7 repelling beads joined by 9 springs

Classical beads a to g move in three dimensions. Each of the springs ab, ae, bc, bd, be, bf, bg, cd, de has the energy r²/2, and each of the 21 pairs of beads adds 1/r³, r being their distance. Springs can cross. Enclose the lowest energy E₀.

Bounds are rounded outwards (lower ones down, upper ones up), the best c down, and energies in other dimensions up. Unless stated otherwise, gaps come from the printed bounds.

For any w > 0, 1/r³ ≥ m(w) − wr²/2 with m = (5/2)(w/3)^(3/5), and equality at w = 3/r⁵. Giving each pair a weight w leaves Σ m(w) plus a quadratic form in the positions, with the matrix Ω = L − L(w), where L is the springs' graph Laplacian and L(w) that of the weights. So Ω ⪰ 0 proves E₀ ≥ Σ m(w).

Equal weights. The degrees are 2, 6, 2, 3, 3, 1, 1, and det(λ − L) = λ(λ − 1)²(λ − 3)(λ − 7)(λ² − 6λ + 7). Its lowest nonzero root, 1, must cover the eigenvalue 7w of L(w), so w = 0.1428 (rounded down) and E₀ ≥ 8.44.

Paths. There are 9, 12 pairs at graph distances D = 1, 2. Try w = c/D⁵. By Cauchy–Schwarz a pair's r² is at most D times the sum of r² along a shortest path, so it loads each spring there by c/D⁴, shared equally among such paths. The loads, divided by c, are
bf bg: 1 + 5/16 = 1.3125
ab bc: 1 + (7/2)/16 = 1.2188
bd be: 1 + (5/2)/16 = 1.1563
de: 1 + 1/16 = 1.0625
ae cd: 1 + (1/2)/16 = 1.0313
Loads up to 1 keep Ω ⪰ 0, so c ≈ 0.7619. The unrounded c gives m ≈ 1.0985, 0.1373 and E₀ ≥ 11.53. Testing Ω directly allows c = 0.8421, for 12.24.

Free weights. E is convex in the Gram matrix of the beads, so its minimum in 6 dimensions is easy to find, and its unrounded distances give the best w, here rounded down.
pairs | D | r | w | m | r in 3D
ab bc | 1 | 1.345 | 0.682 | 1.02787 | 1.36
ae cd | 1 | 1.245 | 1 | 1.29320 | 1.23
bd be | 1 | 1.306 | 0.79 | 1.12265 | 1.32
bf bg | 1 | 1.375 | 0.611 | 0.96226 | 1.38
de | 1 | 1.255 | 0.963 | 1.26428 | 1.24
ac | 2 | 2.391 | 0.0383 | 0.18264 | 2.69
ad ce | 2 | 2.133 | 0.0679 | 0.25751 | 2.20
af ag cf cg | 2 | 2.137 | 0.0673 | 0.25614 | 2.01
df dg ef eg | 2 | 2.321 | 0.0445 | 0.19984 | 2.39
fg | 2 | 2.052 | 0.0825 | 0.28943 | 2.12
Ω has the diagonal 0.077, 1.834, 0.077, 0.09, 0.09, 0.083, 0.083, and exact elimination finds only the positive pivots 0.08, 0.524, 0.009, 0.004, 0.0007, 0.0002. So E₀ ≥ 12.887. Weights of 14 digits (<0.01 s) give 12.898, and with the best of 150 descents in 3D,
12.898 ≤ E₀ ≤ 12.928.

Relative to the upper bound, the gap is 35% with equal weights, 11% with paths, 5.3% with the best c and 0.23% with free weights. The relaxed optimum spans 4 dimensions (numerically), with Σx² = 4.05, 3.65, 2.10, 0.815 along its principal axes. The trial has Σx² = 4.39, 4.20, 2.25. Of the gap, from unrounded values, 9.9% is the quadratic form Ω, and the tangents lose 90.1%, led by the rows of af (38.3%), ac (25.5%) and df (6.1%). The best energies found in 1D (24.689) and in 2D (13.289) obey the same bound.